Completing the square for He₄H₅¹²⁺ as a centred tetrahedron with a larger concentric inverted tetrahedron

Nucleus 1 (charge 1) is at the origin; nuclei 2–5 (charge 2) are 0.96 from the origin along (1,1,1), (1,−1,−1), (−1,1,−1) and (−1,−1,1); nuclei 6–9 (charge 1) are 1.44 from the origin along (−1,−1,−1), (−1,1,1), (1,−1,1) and (1,1,−1). They are held fixed. An electron in ℝ³, at distances r₁, …, r₉ from them, has H = −½Δ − 1/r₁ − 2/r₂ − 2/r₃ − 2/r₄ − 2/r₅ − 1/r₆ − 1/r₇ − 1/r₈ − 1/r₉ in atomic units. We bound its ground energy E from below by an inequality that holds point by point.

Bounds are rounded outwards (lower ones down, upper ones up), and the proved floor on W also leaves a small margin. Gaps, and the percentages of them closed, come from the printed numbers.

For any real vector field F, ‖∇ψ + Fψ‖² ≥ 0 shows that E is at least the infimum of W = V + ½div F − ½|F|², V being H's potential. With unit vectors uᵢ pointing away from the nuclei, div uᵢ = 2/rᵢ. So F = u₁ + 2u₂ + 2u₃ + 2u₄ + 2u₅ + u₆ + u₇ + u₈ + u₉ cancels V exactly, but reaches |F| = 13 far away and proves only E ≥ −84.5.

The point group Td makes the sites within {2–5} and {6–9} equivalent. The distances are
site | to 1 | to 2–5 | to 6–9
1 | – | 0.96 (×4) | 1.44 (×4)
2 | 0.96 | 1.57 (×3) | 1.44 (×3), 2.4
6 | 1.44 | 1.44 (×3), 2.4 | 2.35 (×3)

Keep those cusps but let F = Σ fᵢuᵢ weaken with tᵢ = rᵢ/(rᵢ + 1.2). Then V + ½div F = Σ [(fᵢ − Zᵢ)/rᵢ + ½uᵢ·∇fᵢ], Zᵢ being the charges. Tuning the coefficients, and then searching among round ones nearby, gives
f₁ = 1 − t₁ + t₁² + 2t₁(t₂+t₃+t₄+t₅) − 0.5t₁(t₆+t₇+t₈+t₉),
f₂ = 2 − 4t₂ − 3t₂² + 1.5t₂t₁ + 1.5t₂(t₃+t₄+t₅) + 0.5t₂t₆,
f₆ = 1 − 2t₆ − 2t₆² − 2.5t₆t₁ + 1.5t₆t₂ − 0.5t₆(t₃+t₄+t₅) + t₆(t₇+t₈+t₉),
and the others by symmetry. Far away every t is 1, so Σ fᵢ = 7 + 4×1.5 + 4×(−2.5) = 3 and W = −4.5. At some nearer points, in floating point, with W from the two rounded columns before it:
point | all tᵢ | all fᵢ | V + ½div F | ½F² | W
midway 1–2 | 0.29 0.29 0.50 0.50 0.50 0.62 0.53 0.53 0.53 | 1.50 1.47 0.56 0.56 0.56 −0.65 −0.06 −0.06 −0.06 | −10.580 | 0.122 | −10.702
midway 1–6 | 0.38 0.58 0.45 0.45 0.45 0.38 0.60 0.60 0.60 | 1.81 0.27 0.98 0.98 0.98 0.37 −0.58 −0.58 −0.58 | −9.369 | 1.521 | −10.890
midway 2–7 | 0.45 0.38 0.61 0.52 0.52 0.65 0.38 0.60 0.60 | 2.09 1.39 0.26 0.78 0.78 −1.04 0.32 −0.61 −0.61 | −8.348 | 2.404 | −10.752
midway 2–3 | 0.32 0.40 0.40 0.53 0.53 0.60 0.60 0.50 0.50 | 1.61 1.12 1.12 0.47 0.47 −0.52 −0.52 0.02 0.02 | −9.991 | 1.226 | −11.217
midway 6–7 | 0.41 0.57 0.57 0.41 0.41 0.49 0.49 0.63 0.63 | 1.90 0.42 0.42 1.19 1.19 −0.04 −0.04 −0.78 −0.78 | −8.928 | 2.341 | −11.269
At a nucleus W stays finite, but can depend on the direction of approach: −10.85 at 1, −10.79 ± 0.03 at 2 and −9.66 ± 1.41 at 6. The lowest value that a search finds is −11.288, at the distances 0.96, 1.7, 1.7, 0.88, 0.88, 1.2, 1.2, 2.1, 2.1 from the nuclei. Points prove nothing between them, so interval arithmetic covers space, up to symmetry, with about 30000 boxes, and proves W ≥ −11.3 in all of them and beyond. Hence E ≥ −11.3.

W is concave in the coefficients, so tuning them is a convex problem. The proved floors below come from unrounded coefficients, tuned with a penalty on their size and a margin far away to spare boxes; the last column is the optimum without those, on sample points and uncertified. If ten million boxes give no proof, the penalty is raised, and the table counts only the last try. Gaps are measured from the top of −10.9821 ≤ E ≤ −10.9780, which 20 Sturmian shells give in 2.4 s.
terms in fᵢ | coefficients | E ≥ | gap/(−E) | boxes | time | optimum
tᵢ | 3 | −14.5 | 32% | 3000 | 0.4 s | −14.3
up to tᵢ² | 6 | −12.6 | 15% | 200000 | 1.2 s | −12.5
up to tᵢ⁴ | 12 | −11.75 | 7.0% | 300000 | 1.6 s | −11.50
up to tᵢ², tᵢtⱼ | 16 | −11.11 | 1.2% | 1000000 | 19 s | −11.04
up to tᵢ³, tᵢtⱼ | 19 | −11.048 | 0.64% | 6000000 | 96 s | −11.003
up to tᵢ⁴, tᵢtⱼ, tᵢ²tⱼ, tᵢtⱼ² | 42 | −11.048 | 0.64% | 100000 | 5.5 s | −10.984
Row 6's own tuning proved only −11.13, so it shows the floor of an earlier field in its family.

From the optimum −12.5, two more powers of tᵢ close 66% of the gap, and the products tᵢtⱼ instead close 96%. Leaving out one product and its symmetric partners widens the fourth row's optimal gap by under a fifth for t₁t₂ (0.96 apart), t₁t₆ (1.44 apart), t₂t₃ (1.57 apart), t₂t₆ (2.4 apart), t₂t₇ (1.44 apart) or t₆t₇ (2.35 apart).